Quantum bond vibrations in an acyclic C₁₁H₁₃ skeleton

In a Su–Schrieffer–Heeger model without Coulomb terms, 11 π electrons in all, each of spin ½, move on 11 carbon atoms, bonded along 1–2–3–4–5–6–7, 2–11, 3–10, 4–8–9. The one-electron matrix h has −t on each of the 10 bonds, and each t is the coordinate of its own untruncated oscillator, with the potential (t − 1)²/κ and the quantum ω. In units of an unstrained bond's hopping, κ = 0.4 and ω = 0.1. Enclose the ground energy E, counted from the free oscillators' zero-point energy.

Bounds are rounded outwards (lower ones down, upper ones up), and both terms of a bond's energy are rounded so as to lower it. The tables' gaps come from the printed numbers.

At t = 1, det(x + h) = x(x¹⁰ − 10x⁸ + 33x⁶ − 43x⁴ + 20x² − 2). The occupied Hückel levels are −2.204, −1.646, −1.262, −0.839, −0.368, 0, the last singly, which before rounding give −12.639. A Lewis structure that doubles 2–11, 3–10, 4–5, 6–7, 8–9, at t = 1.4, gives E ≤ −5·2.4 = −12.

At any geometry the electrons' energy is at least −tr|X|, with X = h − μ, and tr|X| ≤ tr(A + XA⁻¹X)/2 for every matrix A > 0. That is quadratic in the t's, so H lies above a set of softened harmonic oscillators. For μ = 0 and a diagonal A, each atom adds −A/2. A bond gains −ct², with c the mean of 1/A on its two atoms, and its ground energy is −c/(1 − κc) + (ω/2)(√(1 − κc) − 1).
A = 1.8, as in McClelland's bound, gives E ≥ −11·0.9 − 10(0.7143 + 0.006) = −17.103. Better, take A = 1.3 on the five atoms with one bond, 1.8 on the three atoms with two bonds and 2.2 on the three atoms with three bonds:
two bonds of type 1–2: c = 155/234, 1 − κc = 86/117, energy −0.9012 − 0.0072
three bonds of type 1–3: c = 175/286, 1 − κc = 108/143, energy −0.8102 − 0.0066
one bond of type 2–2: c = 5/9, 1 − κc = 7/9, energy −0.7143 − 0.006
two bonds of type 2–3: c = 50/99, 1 − κc = 79/99, energy −0.633 − 0.0054
two bonds of type 3–3: c = 5/11, 1 − κc = 9/11, energy −0.5556 − 0.0048
So E ≥ −(5·1.3 + 3·1.8 + 3·2.2)/2 − 2·0.9084 − 3·0.8168 − 1·0.7203 − 2·0.6384 − 2·0.5604 = −16.6351.

From above, relaxing the bonds to t = 1 + κp, with p the bond order, moves the levels to −2.68, −2.07, −1.63, −1.15, −0.56, 0, at an elastic cost of 1.784. From the unrounded levels, that determinant gives E ≤ −14.399, and mixing in states with one phonon and one electron–hole pair gives E ≤ −14.418 (20 ms). The tables give upper minus lower bound relative to the upper bound's gain over Hückel, here 1.779. The choice A = |X|, with μ at the Fermi level, makes the inequality exact at one geometry, but here μ lies on the half-filled level, so |X| is singular. The first two rows are worked above, and the last bound is a separate certificate with a full matrix A.
A | E ≥ | gap
a number | −17.103 | 151%
by number of bonds | −16.6351 | 125%
optimized (10 ms) | −14.634 | 12%

The optimized A leaves frequencies of 0.19, 0.73, 0.77, 0.77, 0.81, 0.85, 0.87, 0.88, 0.89, 0.91 times ω. Against the determinant it loses 0.235, 50% of that in the potential's minimum and 50% in zero-point energy, while the phonon admixture gains 0.019. Uncertified:
bonds | relaxed t | mean t in the lower bound
1–2, 2–11 | 1.27 | 1.27
2–3 | 1.13 | 1.13
3–4 | 1.15 | 1.15
3–10 | 1.35 | 1.34
4–5 | 1.31 | 1.30
4–8 | 1.16 | 1.16
5–6 | 1.18 | 1.18
6–7 | 1.36 | 1.35
8–9 | 1.37 | 1.36

one change | range of relaxed t | E ≥, optimized A | E ≤ | gap
ω = 0.03 | as above | −14.550 | −14.405 | 8.2%
ω = 0.3 | as above | −14.853 | −14.452 | 22%
ω = 0.5 | as above | −15.054 | −14.481 | 31%
ω = 1 | as above | −15.510 | −14.539 | 51%
κ = 0.1 | 1.03 to 1.09 | −13.157 | −13.080 | 17%
κ = 0.2 | 1.07 to 1.18 | −13.650 | −13.524 | 14%
κ = 0.3 | 1.10 to 1.27 | −14.141 | −13.970 | 13%
κ = 1.2 | 1.31 to 2.14 | −18.645 | −18.086 | 10%
κ = 1.5 | 1.36 to 2.43 | −20.180 | −19.491 | 10%